Gap between bands −2 and −1 in the continuum model of graphene twisted by 1.25°, with a sublattice mass

Write wave vectors in the basis of two unit moiré reciprocal vectors, the second 60° anticlockwise of the first, so that G has integer entries and K = (1/3, 1/3). In one valley and in meV, layer 1 has 375 σ·p + 15 σz with p = k + G + K, and layer 2 has 375 σ·p − 10 σz with p = k + G − K. Tunnelling from 2 to 1 is T = Σ (70 + 110 σ·n) exp(iq·r), over q = (−1/3, −1/3), (2/3, −1/3), (−1/3, 2/3), where n is q's direction turned anticlockwise by 90°. Number the bands in order as …, −1, 1, …, continuing from the bare cones. Bound Δ = min E₋₁(k) − max E₋₂(k).

Bounds, including those on ‖W‖ and |k| below, are rounded outwards (lower ones down, upper ones up). Percentages and bounds on Δ come from the printed numbers.

T is 70 times one sum of three phases on its diagonal, and 110 times two others off it, and the three sums' squared sizes add up to 9. So W, which is all of H but the kinetic term, has ‖W‖ ≤ 3√(70² + 110²) + 15 ≤ 407.

H has no lowest level, so a truncated matrix A gives no bound by itself. In the window |E| < 170, and for |k| ≤ 0.578, an omitted wave keeps a margin d = 375(|G ± K| − 0.578) − 407 − 170. If every d is positive, the omitted block of H − E has an inverse between ±1/d, even while W is being switched on. So by the Schur complement, with N states kept, bands −2 and −1 lie between levels N/2 − 1 and N/2 of A − R and the same levels of A + R, where R = Σ W|p⟩⟨p|W/d over the omitted states. A bound counts only if it falls inside the window. Where a coarse search puts the edges:

states | least d | E₋₂ at (1/9, −1/18), in A | certified | E₋₁ at Γ, in A | certified
24 | 375(√(7/3) − 0.578) − 577 ≈ −221 | −74.16 | no bound | −21.42 | no bound
48 | 375(√(13/3) − 0.578) − 577 ≈ −13 | −72.98 | no bound | −20.84 | no bound
108 | 375(√(25/3) − 0.578) − 577 ≈ 289 | −72.922 | [−72.927, −72.917] | −20.873 | [−20.878, −20.867]

In A, E₋₂ is too low with 24 or 48 states, and E₋₁ is too low with 24 states and too high with 48 states. Threefold rotations leave 1/3 of the zone, a polygon with corners Γ = (0, 0), M′ = (1/2, −1/2), M = (0, 1/2), K′ = (2/3, −1/3) and K = (1/3, 1/3).

k | bare cones | E₋₂ | E₋₁
Γ | −217, −217 | [−75.5, −75.4] | [−20.9, −20.8]
M′ | −108, −108 | [−136.7, −136.5] | [−7.4, −7.3]
K | −217, 0 | [−141.8, −141.5] | [−0.7, −0.5]
K′ | −217, 0 | [−141.6, −141.3] | [−3.5, −3.3]

A is affine in k. On a triangle, the top Ritz value of A + R in the centre's states up to band −2 is convex, and so greatest at a corner. Six triangles give E₋₂ ≤ −37.0:

corners | top Ritz value there
Γ, M, (1/6, 1/6) | −38.9, −130.3, −96.2
Γ, (1/3, −1/6), K | −37.0, −69.2, −122.7
Γ, M′, (1/3, −1/6) | −38.9, −130.3, −96.1
(1/6, 1/6), M, K | −98.1, −130.2, −134.1
(1/3, −1/6), M′, K′ | −98.0, −130.2, −134.0
(1/3, −1/6), K′, K | −85.2, −125.3, −104.8

For E₋₁, add to A − R a large multiple of the projector on the centre's states up to band −2. By its rank, the least eigenvalue is still at most the level that bounds E₋₁. That is concave, and so least at a corner. Six triangles give E₋₁ ≥ −47.4:

corners | least eigenvalue there
Γ, (0, 1/4), (1/6, 1/6) | −38.9, −11.8, −12.6
Γ, M′, (1/3, −1/6) | −47.4, −22.7, −11.5
Γ, K′, K | −45.9, −38.1, −37.0
(0, 1/4), M, (1/6, 1/6) | −10.1, −13.8, −13.0
(1/6, 1/6), M, K | −14.1, −14.6, −8.4
(1/3, −1/6), M′, K′ | −14.5, −14.7, −11.0

Conversely, E₋₂ ≥ −70.920 at about (0.086, 0), found by the bisection below, and E₋₁ ≤ −20.867 at Γ, so Δ ≤ 50.053. The slack is the distance to that, as a share of its size. Now bisect the worst cell repeatedly, each half keeping its parent's bound if that is better.

triangles | max E₋₂ ≤ | min E₋₁ ≥ | Δ ≥ | slack | time
6 + 6 | −37.0 | −47.4 | −10.4 | 121% | 0.2 s
24 + 24 | −69.4 | −25.2 | 44.2 | 12% | 1.2 s
100 + 100 | −70.896 | −20.878 | 50.018 | 0.070% | 4.7 s

So 50.018 ≤ Δ ≤ 50.053 meV. Discarding the cells whose bounds rule them out puts the maximum within 0.030 of (0.086, 0) and the minimum within 0.024 of Γ, up to symmetry, so the gap is indirect.